Frustrating spins 1/2 on a pair of butterflies sharing a wing tip

All 7 sites have spin s = 1/2. H = Σ J Sᵢ·Sⱼ over 10 bonds:
J = 1 on 1–2, 1–3, 1–4, 4–5, 5–6, 5–7
J = x on 2–3, 2–4, 4–6, 6–7
As x rises from 0, bound the first point x* at which the ground state's total spin changes.

Bounds are rounded outwards (lower ones down, upper ones up), and the intercepts and slopes of the states' lines are rounded up. Percentages come from the printed bounds.

Write H = A + xB. For x ≤ 0, Lieb–Mattis applies to the sublattices {1,5} and {2,3,4,6,7}, of spins 2×1/2 = 1 and 5×1/2 = 5/2, so S = 3/2. Let E be the lowest energy with S = 3/2, and F that of the other 3 sectors. Certified diagonalization (<0.1 s) gives, at x = 0:
S | multiplets | energy ≥ | slope ⟨B⟩ ≤
1/2 | 14 | −2.273 | 0.687
3/2 | 14 | −2.455 | 0.956
5/2 | 6 | −0.708 | 0.906
7/2 | 1 | 1.499 | 1.001

Split B into solvable pieces, with S(…) summing spins:
  S₂·S(3,4) ≥ −(1/2)×(1 + 1) = −1; likewise S₆·S(4,7)
So B ≥ −2×1 = −2. By Weyl, F ≥ −2.273 − 2x while E's state at x = 0 gives E ≤ −2.454 + 0.956x, so x* ≥ 0.181/2.956 ≥ 0.0612.

E and F are concave, so they lie above their chords and below their states' lines ⟨A⟩ + x⟨B⟩. The spin holds while one of E's lines is under F's chords, and has changed once one of F's lines is under E's chords. A coarse scan first finds the spin changed at x = 0.5, so start there.
x = 0.5: E ≥ −1.981 with line −2.446 + 0.932x, and F ≥ −2.232 (S = 1/2) with line −1.771 − 0.919x.
  −2.454 + 0.956x minus F's chord is −0.181 at 0 and 0.256 at 0.5, so x* ≥ 0.5×0.181/0.437 ≥ 0.20.
  −1.771 − 0.919x minus E's chord is 0.684 at 0 and −0.2495 at 0.5, so x* ≤ 0.5×0.684/0.9335 ≤ 0.37.
x = 0.3: E ≥ −2.169 with line −2.452 + 0.946x, and F ≥ −2.114 (S = 1/2) with line −2.167 + 0.182x.
  [0, 0.3] is safe: at worst, at 0.3, −2.168 < −2.114.
  −2.452 + 0.946x minus F's chord is −0.0542 at 0.3 and 0.253 at 0.5, so x* ≥ 0.3 + 0.2×0.0542/0.3072 ≥ 0.335.
  −1.771 − 0.919x minus E's chord is 0.1223 at 0.3 and −0.2495 at 0.5, so x* ≤ 0.3 + 0.2×0.1223/0.3718 ≤ 0.366.
x = 0.38: E ≥ −2.094 with line −2.45 + 0.942x, and F ≥ −2.127 (S = 1/2) with line −1.81 − 0.833x.
  −2.452 + 0.946x minus F's chord is −0.0542 at 0.3 and 0.03448 at 0.38, so x* ≥ 0.3 + 0.08×0.0542/0.08868 ≥ 0.348.
  −1.81 − 0.833x minus E's chord is 0.1091 at 0.3 and −0.03254 at 0.38, so x* ≤ 0.3 + 0.08×0.1091/0.14164 ≤ 0.362.
x = 0.355: E ≥ −2.1169 with line −2.4514 + 0.9425x, and F ≥ −2.1096 (S = 1/2) with line −2.0931 − 0.0461x.
  [0.3, 0.355] is safe: at worst, at 0.355, −2.116 < −2.110.
  −2.4514 + 0.9425x minus F's chord is −0.0072125 at 0.355 and 0.03375 at 0.38, so x* ≥ 0.355 + 0.025×0.0072125/0.0409625 ≥ 0.3594.
  −1.81 − 0.833x minus E's chord is 0.011185 at 0.355 and −0.03254 at 0.38, so x* ≤ 0.355 + 0.025×0.011185/0.043725 ≤ 0.3614.
x = 0.362: E ≥ −2.1103 with line −2.4513 + 0.9421x, and F ≥ −2.1118 (S = 1/2) with line −1.8139 − 0.8226x.
  −2.4513 + 0.9421x minus F's chord is −0.0072545 at 0.355 and 0.0015402 at 0.362, so x* ≥ 0.355 + 0.007×0.0072545/0.0087947 ≥ 0.3607.
  −1.8139 − 0.8226x minus E's chord is 0.010977 at 0.355 and −0.0013812 at 0.362, so x* ≤ 0.355 + 0.007×0.010977/0.0123582 ≤ 0.3613.

So 0.3607 ≤ x* ≤ 0.3613. The width is 0.17% of the lower end, and Weyl's bound reached 17% of that end. To first order in x, S = 1/2 would cross at (−2.273 + 2.455)/(0.956 − 0.687) ≈ 0.677. Classical spins start to cant near 0.333. Further diagonalization finds a ground state with S = 1/2 at x = 0.362, 0.5, 1, 1.5, 2, 3, 5 and 10.